# Second-order perturbation theory made rigorous with dressed annihilators: one C–N σ bond and two lone pairs of the molecule C=NC1(Cl)OO1 with its N–C3 bond stretched to 1.60 Å

The molecule C₂H₂ClNO₂ (SMILES C=NC1(Cl)OO1, with its heavy atoms numbered from the left), with its N–C3 bond stretched from 1.38 to 1.60 Å. We keep 6 electrons in 4 localized RHF/6-31G* orbitals, and freeze the other 48. Filled in the mean field: 1 = sp(N), 2 = σ(N–C3), 3 = p(Cl). Empty: 4 = σ*(N–C3).

H = Σ h_pq E_pq + ½ Σ (pq|rs) (E_pq E_rs − δ_qr E_ps), where E_pq = a†_p↑ a_q↑ + a†_p↓ a_q↓. It is defined by these rounded integrals, in units of 10 millihartree, with h_pq = h_qp and (pq|rs) = (qp|rs) = (rs|pq). Any others are zero.
h11 = −263, h22 = −292, h33 = −182, h44 = −213, h12 = −21, h13 = −2, h14 = −9, h24 = −21, h34 = −6
(11|11) = 75, (11|22) = 49, (11|33) = 17, (11|44) = 51, (22|22) = 70, (22|33) = 23, (22|44) = 64, (33|33) = 53, (33|44) = 23, (44|44) = 64
(12|12) = 3, (14|14) = 4, (24|24) = 17
(11|12) = 3, (11|23) = 1, (11|24) = 14, (11|34) = 2, (22|12) = 3, (22|14) = 4, (22|23) = 1, (22|24) = 2, (22|34) = 2, (33|14) = 1, (33|23) = −1, (33|24) = −3, (33|34) = −2, (44|12) = 3, (44|14) = 3, (44|23) = 1, (44|24) = 3, (44|34) = 2
(12|14) = 3, (12|24) = 1, (23|24) = 1, (24|34) = 1

Proved bounds are rounded outwards, and the gaps between them come from the printed numbers. Means, estimates and other approximate numbers below are rounded one at a time, so a list of them can miss its exact total in the last digit, and one that shows as zero may just be small.

The aim is to bound the lowest energy E of 6 electrons from below. The plan, which follows Hastings, is to square operators that annihilate the ground state to first order in the repulsion. Write E12 for E_pq with p = 1 and q = 2, n1 = E11, T12 = E12 + E21, a1 = a_1↑ and |A|² = A†A.

## Normal order about the mean field

The mean-field determinant Φ = |2220⟩ has the energy −926, which is worked out below. Let i and j run over its filled orbitals and a and b over its empty ones, and count holes and excited electrons by x1 = 2 − n1, x2 = 2 − n2, x3 = 2 − n3 and x4 = n4. Then
H = −926 + F + V + V† + W,
where V = ½ Σ (ia|jb) E_ai E_bj excites two electrons:
V = 2 E41² + 8.5 E42² + E42E43
W is the rest of the repulsion, written with operators X_pq (p ≤ q) that give zero on Φ: the de-excitations E_ia, the T_ij and T_ab, and δn_p, which is n_p less its value in Φ. It is Σ (pq|rs) X_pq† X_rs, with a factor ½ on each term in which neither X is a de-excitation. That leaves a one-electron operator F. It is the Fock operator, measured from Φ,
59 x1 + 81 x2 + 49 x3 + 42 x4 − 15 T12 − 2 T13 + 2 T23 − T34
less the self-repulsion that W gives to a single hole or excited electron, which is ½ Σ_k (ik|kj) or ½ Σ_c (ac|cb), summed over the orbitals on its own side:
F = 20 x1 + 44.5 x2 + 22.5 x3 + 10 x4 − 12 T12 − 2 T13 + 2 T23 − T34

## A trial state

H is small enough to diagonalize numerically, so we use the ground state and its energy to choose a short trial state, allowing up to seven configurations and 26 determinants in all. For an upper bound, mix these configurations, where |↑↓22⟩ means a†_1↑ a†_2↓ a†_3↑ a†_3↓ a†_4↑ a†_4↓ acting on the vacuum, and so on:
φ1 = |2220⟩
φ2 = |2022⟩
φ3 = |0222⟩
φ4 = |↑↓22⟩ − |↓↑22⟩
The determinant |2220⟩ has the energy −2·263 − 2·292 − 2·182 + 75 + 70 + 53 + 4·49 + 4·17 + 4·23 − 2·3 = −926. By the Slater–Condon rules, the lower triangle of ⟨φi|H + 926|φj⟩ is
φ1: 0
φ2: 17, 158
φ3: 4, 3, 145
φ4: 0, −24, −24, 262
Take ψ = 100 φ1 − 11 φ2 − 3 φ3 − φ4. Then ⟨ψ|H + 926|ψ⟩ = −19589 and ⟨ψ|ψ⟩ = 10132, so E ≤ −926 − 19589/10132 ≤ −927.93.

For comparison, second-order perturbation theory lowers the energy by Σ (ia|jb)(2 (ia|jb) − (ib|ja))/(ε_a + ε_b − ε_i − ε_j). With the diagonal of the Fock matrix as ε, and one term for each set of orbitals, that is 16/202 + 289/246 + 2/214 ≈ 1.26. It is an estimate, and not a bound in either direction.

## Dropping the rest of the repulsion

W gives zero on Φ, so dropping it costs nothing at first order. But it has to be nonnegative, and the factor ½, or the rounding of the integrals, can spoil that. Here T12² has the coefficient 1.5, |E14|² has 4 and each of their cross terms 3, whose square is more than the product. Add a little of some |X|², and pay for that out of F, using |E_ia|² ≤ x_i + x_a, δn_p² ≤ 2 x_p, and T_pq² ≤ 2 x_p + 2 x_q for two filled or two empty orbitals. Where W has some to spare, it can give to F instead, because an integer q has q² ≥ ±q. We tune these amounts numerically for the best bound, together with the weights of the squares in the next section.

Since the δn add up to zero, δn4 can be eliminated, and an exact Cholesky factorization of the coefficients then shows that
W + 0.9 T12² + 1.2|E14|² + 0.4 T23² + 0.8|E34|² − 3.8 δn1² − 0.8 δn2² − 2.7 δn3² − 1.1 δn4² − 0.9(δn2 + δn4)² ≥ 0.
Use (δn2 + δn4)² ≥ −x2 + x4. The terms after W are at most −0.8 x1 + 2.7 x2 − 1.1 x3, which comes out of F.

## Dressing the annihilators

To first order the ground state is (1 − ½ Σ t_iajb E_ai E_bj) Φ, for some amplitudes t. To that order it is annihilated by a_a + θ_a and by a_i† + θ_i, where
θ_a = Σ t_iajb a_i E_bj (summed over i, j, b) and θ_i = −Σ t_iajb a_a† E_bj (summed over a, j, b).
Square each of these with a weight w_p, and add its partner w_p |θ_p†|², and the same for spin down. The squares contain w_p x_p, which comes out of F. Their cross terms add up to exactly V + V† if
t_iajb = (ia|jb)/(w_i + w_a + w_j + w_b).
What remains is the anticommutator w_p (θ†θ + θθ†), in which the partner has cancelled the terms with six fermion operators. To bound it, expand θ = Σ c_m m, where each m is a different product of three operators that create holes or excited electrons. Each m†m + mm† is at most 1. If m and m′ have no factor in common, m† anticommutes with m′. If they share one or two factors, their cross terms are at most ½ |c c′| or |c c′| times the number of holes and excited electrons in the spin orbitals that they don't share.

The constants add up to the second-order formula with w_a in place of ε_a and −w_i in place of ε_i, so the weights should be as large as F allows. Its coefficients of x, after paying for W, are (20.8, 41.8, 23.6, 10). There are as many holes as excited electrons, so a chemical potential can move any amount from one side to the other. Only the sums w_i + w_a matter, and the tightest limit is about w1 + w4 ≤ 30.8. It can be worth exceeding a limit, but then the leftover one-electron operator goes negative, and that is paid for below. To avoid that, some must also be kept back for the cross terms, and a term b T_pq between two filled or two empty orbitals needs the amounts kept back from them to have a product of about b² or more. We alternate between tuning and adjusting what is kept back for the cross terms, and stop after three adjustments. Tuning the weights numerically, together with the changes to W, gives
w1 = 13, w2 = 42, w3 = 0.1, w4 = 0.1
The second-order formula then gives 16/26.2 + 289/84.2 + 2/42.3 ≈ 4.09.
With Σ for the sum over the two spins, and rounding up,
θ1 = −(4/26.2) a4†E41
13 Σ (θ1†θ1 + θ1θ1†) ≤ 0.61
θ2 = −(17/84.2) a4†E42 − (1/42.3) a4†E43
42 Σ (θ2†θ2 + θ2θ2†) ≤ 3.48 + 0.21 x2 + 0.21 x3
θ3 = −(1/42.3) a4†E42
0.1 Σ (θ3†θ3 + θ3θ3†) ≤ 0.01
θ4 = (4/26.2) a1E41 + (17/84.2) a2E42 + (1/42.3) a2E43 + (1/42.3) a3E42
0.1 Σ (θ4†θ4 + θ4θ4†) ≤ 0.02 + 0.01 x1 + 0.01 x2 + 0.01 x3

Subtracting all this leaves the one-electron operator
7.79 x1 − 0.42 x2 + 23.28 x3 + 9.9 x4 − 12 T12 − 2 T13 + 2 T23 − T34
It is zero in Φ. Filling the lowest eigenvectors of its matrix, with their eigenvalues bounded in exact arithmetic, shows that it is never below −0.09. Hence
E ≥ −926 − 0.61 − 3.48 − 0.01 − 0.02 − 0.09 = −930.21

The lower bound is at most 2.28 below the upper bound. Evaluating each nonnegative part in ψ shows where that slack lies.

| part | slack |
| --- | --- |
| the squares of the dressed operators | 1.15 |
| their partners | 0.04 |
| the bounds on the anticommutators | 0.05 |
| the dropped W, and the bounds on the terms added to it | 0.75 |
| the leftover one-electron operator | 0.29 |

We also tried keeping parts of |E14|² and |E24|² back from W and dressing them too, but that raised the bound by only about 0.22, so we stay with the simpler proof. For such a try we roughly estimate each de-excitation's gain, and take up to four, in the order of their orbitals, from those whose estimates are over 8% of the largest.

## Result

So −930.21 ≤ E ≤ −927.93 is proved for this Hamiltonian. The window is 2.28 wide (about 23 millihartree), against the 1.93 by which the upper bound lies below the mean-field determinant. Diagonalizing in floating point gives E ≈ −927.98, which isn't part of the proof.

# The same method for 4 electrons in 4 orbitals of the penta-2,4-dieniminium ion with its C4–C5–N–H13 dihedral at 70°

The penta-2,4-dieniminium ion (C₅H₈N⁺, SMILES C=C/C=C/C=[NH2+], with its heavy atoms numbered from the left), turned about its C5–N bond so that the dihedral C4–C5–N–H13 is 70° (from 0°). Bond lengths in Å: C3–C4 1.37; C5–N 1.30. We keep 4 electrons in 4 localized RHF/6-31G orbitals, and freeze the other 40. Filled in the mean field: 1 = σ(C5–N), 2 = p(N). Empty: 3 = π*(C3–C4), 4 = σ*(C5–N).

H = Σ h_pq E_pq + ½ Σ (pq|rs) (E_pq E_rs − δ_qr E_ps), where E_pq = a†_p↑ a_q↑ + a†_p↓ a_q↓. It is defined by these rounded integrals, in millihartree, with h_pq = h_qp and (pq|rs) = (qp|rs) = (rs|pq). Any others are zero.
h11 = −3088, h22 = −2302, h33 = −663, h44 = −1720, h12 = −5, h14 = 261, h23 = −72, h24 = −6, h34 = −2
(11|11) = 808, (11|22) = 563, (11|33) = 191, (11|44) = 727, (22|22) = 618, (22|33) = 165, (22|44) = 539, (33|33) = 497, (33|44) = 200, (44|44) = 710
(12|12) = 55, (14|14) = 168, (23|23) = 4, (24|24) = 28, (34|34) = 1
(11|12) = 1, (11|14) = −47, (11|23) = 23, (11|24) = 2, (11|34) = 1, (22|14) = −122, (22|23) = 30, (22|24) = 2, (33|12) = 6, (33|14) = 22, (33|23) = −18, (33|24) = 1, (44|12) = 1, (44|14) = −31, (44|23) = 21, (44|24) = 2, (44|34) = 1
(12|13) = 3, (12|14) = 1, (12|24) = −29, (12|34) = −3, (13|24) = −2, (14|23) = −11, (24|34) = 2

The aim is to bound the lowest energy E of 4 electrons from below.

## Normal order about the mean field

The mean-field determinant Φ = |2200⟩ has the energy −7212, which is worked out below. Let i and j run over its filled orbitals and a and b over its empty ones, and count holes and excited electrons by x1 = 2 − n1, x2 = 2 − n2, x3 = n3 and x4 = n4. Then
H = −7212 + F + V + V† + W,
where V = ½ Σ (ia|jb) E_ai E_bj excites two electrons:
V = −2 E31E42 + 84 E41² − 11 E41E32 + 2 E32² + 14 E42²
W is the rest of the repulsion, written with operators X_pq (p ≤ q) that give zero on Φ: the de-excitations E_ia, the T_ij and T_ab, and δn_p, which is n_p less its value in Φ. That leaves a one-electron operator F. It is the Fock operator, measured from Φ,
1209 x1 + 613 x2 + 45 x3 + 616 x4 − 4 T12 − T14 + T23 − T24
less the self-repulsion that W gives to a single hole or excited electron, which is ½ Σ_k (ik|kj) or ½ Σ_c (ac|cb), summed over the orbitals on its own side:
F = 777.5 x1 + 276.5 x2 − 204 x3 + 260.5 x4 − 3.5 T12 − T14 + T23 − T24 − 0.5 T34

## A trial state

H is small enough to diagonalize numerically, so we use the ground state and its energy to choose a short trial state, allowing up to seven configurations and 26 determinants in all. For an upper bound, mix these configurations, where |2200⟩ means a†_1↑ a†_1↓ a†_2↑ a†_2↓ acting on the vacuum, and so on:
φ1 = |2200⟩
φ2 = |0202⟩
φ3 = |2002⟩
The determinant |2200⟩ has the energy −2·3088 − 2·2302 + 808 + 618 + 4·563 − 2·55 = −7212. By the Slater–Condon rules, the lower triangle of ⟨φi|H + 7212|φj⟩ is
φ1: 0
φ2: 168, 2596
φ3: 28, 55, 1686
Take ψ = 50 φ1 − 3 φ2 − φ3. Then ⟨ψ|H + 7212|ψ⟩ = −27820 and ⟨ψ|ψ⟩ = 2510, so E ≤ −7212 − 27820/2510 ≤ −7223.0.

For comparison, second-order perturbation theory lowers the energy by Σ (ia|jb)(2 (ia|jb) − (ib|ja))/(ε_a + ε_b − ε_i − ε_j). With the diagonal of the Fock matrix as ε, and one term for each set of orbitals, that is 412/2483 + 28224/3650 + 16/1316 + 784/2458 ≈ 8.2.

## Dropping the rest of the repulsion

W gives zero on Φ, so dropping it costs nothing at first order. But it has to be nonnegative, and the factor ½, or the rounding of the integrals, can spoil that. Here T12² has the coefficient 27.5, |E24|² has 28 and each of their cross terms −29, whose square is more than the product. Add a little of some |X|², and pay for that out of F, using |E_ia|² ≤ x_i + x_a, δn_p² ≤ 2 x_p, and T_pq² ≤ 2 x_p + 2 x_q for two filled or two empty orbitals. Where W has some to spare, it can give to F instead, because an integer q has q² ≥ ±q.

Since the δn add up to zero, δn4 can be eliminated, and an exact Cholesky factorization of the coefficients then shows that
W + 2|E13|² + 8|E23|² + 4|E24|² − 29 δn1² − 13 δn2² − 43 δn3² ≥ 0.
The terms after W are at most −27 x1 − x2 − 33 x3 + 4 x4, which comes out of F.

## Dressing the annihilators

The constants add up to the second-order formula with w_a in place of ε_a and −w_i in place of ε_i, so the weights should be as large as F allows. Its coefficients of x, after paying for W, are (804.5, 277.5, −171, 256.5). Only the sums w_i + w_a matter, and the tightest limit is about w2 + w3 ≤ 106.5. It can be worth exceeding a limit, but then the leftover one-electron operator goes negative, and that is paid for below. Tuning the weights numerically, together with the changes to W, gives
w1 = 575, w2 = 35, w3 = 35, w4 = 470
The second-order formula then gives 412/1115 + 28224/2090 + 16/140 + 784/1010 ≈ 14.8.
With Σ for the sum over the two spins, and rounding up,
θ1 = (2/1115) a3†E42 − (168/2090) a4†E41 + (11/1115) a4†E32
575 Σ (θ1†θ1 + θ1θ1†) ≤ 7.7 + 0.5 x1 + 0.6 x2 + 0.6 x3 + 0.5 x4
θ2 = (11/1115) a3†E41 − (4/140) a3†E32 + (2/1115) a4†E31 − (28/1010) a4†E42
35 Σ (θ2†θ2 + θ2θ2†) ≤ 0.2 + 0.1 x1 + 0.1 x2 + 0.1 x3 + 0.1 x4
θ3 = −(2/1115) a1E42 − (11/1115) a2E41 + (4/140) a2E32
35 Σ (θ3†θ3 + θ3θ3†) ≤ 0.1 + 0.1 x1 + 0.1 x2 + 0.1 x3 + 0.1 x4
θ4 = (168/2090) a1E41 − (11/1115) a1E32 − (2/1115) a2E31 + (28/1010) a2E42
470 Σ (θ4†θ4 + θ4θ4†) ≤ 7 + 1.6 x1 + 1.6 x2 + 0.6 x3 + 0.6 x4

Subtracting all this leaves the one-electron operator
227.2 x1 + 240.1 x2 − 207.4 x3 − 214.8 x4 − 3.5 T12 − T14 + T23 − T24 − 0.5 T34
It is zero in Φ. Filling the lowest eigenvectors of its matrix, with their eigenvalues bounded in exact arithmetic, shows that it is never below −0.3. Hence
E ≥ −7212 − 7.7 − 0.2 − 0.1 − 7 − 0.3 = −7227.3

The lower bound is at most 4.3 below the upper bound.

| part | slack |
| --- | --- |
| the squares of the dressed operators | 1.4 |
| their partners | 0.1 |
| the bounds on the anticommutators | 0.3 |
| the dropped W, and the bounds on the terms added to it | 2.1 |
| the leftover one-electron operator | 0.4 |

We also tried keeping part of |E14|² back from W and dressing it too, but that raised the bound by only about 0.4, so we stay with the simpler proof.

## Result

So −7227.3 ≤ E ≤ −7223.0 is proved for this Hamiltonian. The window is 4.3 millihartree wide, against the 11 by which the upper bound lies below the mean-field determinant. Diagonalizing in floating point gives E ≈ −7223.4, which isn't part of the proof.

# The same method for 4 electrons in 4 orbitals of the penta-2,4-dieniminium ion with its C4–C5–N–H13 dihedral at 88°

The penta-2,4-dieniminium ion (C₅H₈N⁺, SMILES C=C/C=C/C=[NH2+], with its heavy atoms numbered from the left), turned about its C5–N bond so that the dihedral C4–C5–N–H13 is 88° (from 0°). Bond lengths in Å: C3–C4 1.37; C5–N 1.30. We keep 4 electrons in 4 localized RHF/6-31G orbitals, and freeze the other 40. Filled in the mean field: 1 = σ(C5–N), 2 = p(N). Empty: 3 = π*(C3–C4), 4 = σ*(C5–N).

H = Σ h_pq E_pq + ½ Σ (pq|rs) (E_pq E_rs − δ_qr E_ps), where E_pq = a†_p↑ a_q↑ + a†_p↓ a_q↓. It is defined by these rounded integrals, in millihartree, with h_pq = h_qp and (pq|rs) = (qp|rs) = (rs|pq). Any others are zero.
h11 = −3077, h22 = −2314, h33 = −654, h44 = −1719, h12 = −5, h14 = 272, h23 = −9, h24 = −6
(11|11) = 806, (11|22) = 564, (11|33) = 188, (11|44) = 727, (22|22) = 642, (22|33) = 158, (22|44) = 543, (33|33) = 500, (33|44) = 197, (44|44) = 711
(12|12) = 53, (14|14) = 168, (24|24) = 29
(11|12) = 1, (11|14) = −45, (11|23) = 3, (11|24) = 2, (22|14) = −129, (22|23) = 4, (22|24) = 2, (33|12) = 7, (33|14) = 23, (33|23) = −2, (33|24) = 1, (44|12) = 1, (44|14) = −32, (44|23) = 3, (44|24) = 2
(12|14) = 1, (12|24) = −32, (14|23) = −1

The aim is to bound the lowest energy E of 4 electrons from below.

## Normal order about the mean field

The mean-field determinant Φ = |2200⟩ has the energy −7184, which is worked out below. Let i and j run over its filled orbitals and a and b over its empty ones, and count holes and excited electrons by x1 = 2 − n1, x2 = 2 − n2, x3 = n3 and x4 = n4. Then
H = −7184 + F + V + V† + W,
where V = ½ Σ (ia|jb) E_ai E_bj excites two electrons:
V = 84 E41² − E41E32 + 14.5 E42²
W is the rest of the repulsion, written with operators X_pq (p ≤ q) that give zero on Φ: the de-excitations E_ia, the T_ij and T_ab, and δn_p, which is n_p less its value in Φ. That leaves a one-electron operator F. It is the Fock operator, measured from Φ,
1196 x1 + 597 x2 + 38 x3 + 624 x4 − 4 T12 + T14 + T23 − T24
less the self-repulsion that W gives to a single hole or excited electron, which is ½ Σ_k (ik|kj) or ½ Σ_c (ac|cb), summed over the orbitals on its own side:
F = 766.5 x1 + 249.5 x2 − 212 x3 + 268.5 x4 − 3.5 T12 + T14 + T23 − T24

## A trial state

H is small enough to diagonalize numerically, so we use the ground state and its energy to choose a short trial state, allowing up to seven configurations and 26 determinants in all. For an upper bound, mix these configurations, where |2200⟩ means a†_1↑ a†_1↓ a†_2↑ a†_2↓ acting on the vacuum, and so on:
φ1 = |2200⟩
φ2 = |0202⟩
The determinant |2200⟩ has the energy −2·3077 − 2·2314 + 806 + 642 + 4·564 − 2·53 = −7184. By the Slater–Condon rules, the lower triangle of ⟨φi|H + 7184|φj⟩ is
φ1: 0
φ2: 168, 2585
Take ψ = 50 φ1 − 3 φ2. Then ⟨ψ|H + 7184|ψ⟩ = −27135 and ⟨ψ|ψ⟩ = 2509, so E ≤ −7184 − 27135/2509 ≤ −7194.8.

For comparison, second-order perturbation theory lowers the energy by Σ (ia|jb)(2 (ia|jb) − (ib|ja))/(ε_a + ε_b − ε_i − ε_j). With the diagonal of the Fock matrix as ε, and one term for each set of orbitals, that is 4/2455 + 28224/3640 + 841/2442 ≈ 8.1.

## Dropping the rest of the repulsion

W gives zero on Φ, so dropping it costs nothing at first order. But it has to be nonnegative, and the factor ½, or the rounding of the integrals, can spoil that. Here T12² has the coefficient 26.5, |E24|² has 29 and each of their cross terms −32, whose square is more than the product. Add a little of some |X|², and pay for that out of F, using |E_ia|² ≤ x_i + x_a, δn_p² ≤ 2 x_p, and T_pq² ≤ 2 x_p + 2 x_q for two filled or two empty orbitals. Where W has some to spare, it can give to F instead, because an integer q has q² ≥ ±q.

Since the δn add up to zero, δn4 can be eliminated, and an exact Cholesky factorization of the coefficients then shows that
W + δn3² + |E23|² + 10|E24|² − 29 δn1² − 36 δn2² ≥ 0.
The terms after W are at most −29 x1 − 25 x2 + 3 x3 + 10 x4, which comes out of F.

## Dressing the annihilators

The constants add up to the second-order formula with w_a in place of ε_a and −w_i in place of ε_i, so the weights should be as large as F allows. Its coefficients of x, after paying for W, are (795.5, 274.5, −215, 258.5). Only the sums w_i + w_a matter, and the tightest limit is about w2 + w3 ≤ 59.5. It can be worth exceeding a limit, but then the leftover one-electron operator goes negative, and that is paid for below. Tuning the weights numerically, together with the changes to W, gives
w1 = 550, w2 = 1, w3 = 1, w4 = 487
The second-order formula then gives 4/1039 + 28224/2074 + 841/976 ≈ 14.5.
With Σ for the sum over the two spins, and rounding up,
θ1 = −(168/2074) a4†E41 + (1/1039) a4†E32
550 Σ (θ1†θ1 + θ1θ1†) ≤ 7.3 + 0.1 x1 + 0.1 x2 + 0.1 x3 + 0.1 x4
θ2 = (1/1039) a3†E41 − (29/976) a4†E42
1 Σ (θ2†θ2 + θ2θ2†) ≤ 0.1 + 0.1 x1 + 0.1 x2 + 0.1 x3 + 0.1 x4
θ3 = −(1/1039) a2E41
1 Σ (θ3†θ3 + θ3θ3†) ≤ 0.1 + 0.1 x1 + 0.1 x4
θ4 = (168/2074) a1E41 − (1/1039) a1E32 + (29/976) a2E42
487 Σ (θ4†θ4 + θ4θ4†) ≤ 7.3 + 1.3 x1 + 1.3 x2 + 0.1 x3 + 0.1 x4

Subtracting all this leaves the one-electron operator
243.9 x1 + 272 x2 − 216.3 x3 − 228.9 x4 − 3.5 T12 + T14 + T23 − T24
It is zero in Φ. Filling the lowest eigenvectors of its matrix, with their eigenvalues bounded in exact arithmetic, shows that it is never below −0.3. Hence
E ≥ −7184 − 7.3 − 0.1 − 0.1 − 7.3 − 0.3 = −7199.1

The lower bound is at most 4.3 below the upper bound.

| part | slack |
| --- | --- |
| the squares of the dressed operators | 1.8 |
| their partners | 0.0 |
| the bounds on the anticommutators | 0.3 |
| the dropped W, and the bounds on the terms added to it | 1.7 |
| the leftover one-electron operator | 0.4 |
| rounding of the total and of the rows above | 0.1 |

## Dressing the de-excitations too

The squares would vanish on the ground state, to first order, if their amplitudes were right. But moving the pair from 1 to 4 has t ≈ 0.081, against 0.060 in ψ, because its denominator is too small. The dropped W contains (ia|ia) |E_ia|², which repels the state in which both electrons have moved from i to a. So keep a part k |E_ia|² back from W, and dress it as well. Between the occupations (2, 0) and (0, 2) of i and a, |E_ia|² + t (E_ai² + E_ia²) + 2t² is at least the square 2 (t, 1)ᵀ(t, 1), and elsewhere it is nonnegative. That adds 2k to the denominator D = 2 w_i + 2 w_a of this one amplitude. If all of K = (ia|ia) could be kept, the gain would be K²/D − K²/(D + 2K).

| i → a | K | D | estimated gain |
| --- | --- | --- | --- |
| 1 → 4 | 168 | 2074 | 1.9 |
| 2 → 4 | 29 | 976 | 0.0 |

But the more is kept, the more it costs to keep the rest of W nonnegative. In this step we consider only the de-excitations whose estimated gains are over 8% of the largest, and at most the first four of those. Try it for 1 → 4. Tuning everything again gives k = 61 for 1 → 4.

Since the δn add up to zero, δn4 can be eliminated, and an exact Cholesky factorization of the coefficients then shows that
W − 61|E14|² + 2|E23|² + 10|E24|² − 22 δn1² − 9 δn3² ≥ 0.
Apart from those kept back, the terms after W are at most −22 x1 + 12 x2 − 7 x3 + 10 x4, which comes out of F.

The weights from the same tuning are
w1 = 572, w2 = 1, w3 = 1, w4 = 457
for which the second-order formula gives 4/1031 + 28224/2180 + 841/916 ≈ 13.9.
With the new denominators in the θ,
572 Σ (θ1†θ1 + θ1θ1†) ≤ 6.8 + 0.1 x1 + 0.1 x2 + 0.1 x3 + 0.1 x4
1 Σ (θ2†θ2 + θ2θ2†) ≤ 0.1 + 0.1 x1 + 0.1 x2 + 0.1 x3 + 0.1 x4
1 Σ (θ3†θ3 + θ3θ3†) ≤ 0.1 + 0.1 x1 + 0.1 x4
457 Σ (θ4†θ4 + θ4θ4†) ≤ 6.4 + 1.2 x1 + 1.2 x2 + 0.1 x3 + 0.1 x4
61 (|E14|² + (168/2180)(E41² + E14²)) ≥ −0.8

Subtracting all this leaves the one-electron operator
215 x1 + 235.1 x2 − 206.3 x3 − 198.9 x4 − 3.5 T12 + T14 + T23 − T24
It is zero in Φ. Filling the lowest eigenvectors of its matrix, with their eigenvalues bounded in exact arithmetic, shows that it is never below −0.3. Hence
E ≥ −7184 − 6.8 − 0.1 − 0.1 − 6.4 − 0.8 − 0.3 = −7198.5

The lower bound is at most 3.7 below the upper bound.

| part | slack |
| --- | --- |
| the squares of the dressed operators | 1.5 |
| their partners | 0.0 |
| the bounds on the anticommutators | 0.3 |
| the dressed E14 | 0.1 |
| the dropped W, and the bounds on the terms added to it | 1.3 |
| the leftover one-electron operator | 0.4 |
| rounding of the total and of the rows above | 0.1 |

## Result

So −7198.5 ≤ E ≤ −7194.8 is proved for this Hamiltonian. The window is 3.7 millihartree wide, against the 10.8 by which the upper bound lies below the mean-field determinant. Diagonalizing in floating point gives E ≈ −7195.3, which isn't part of the proof.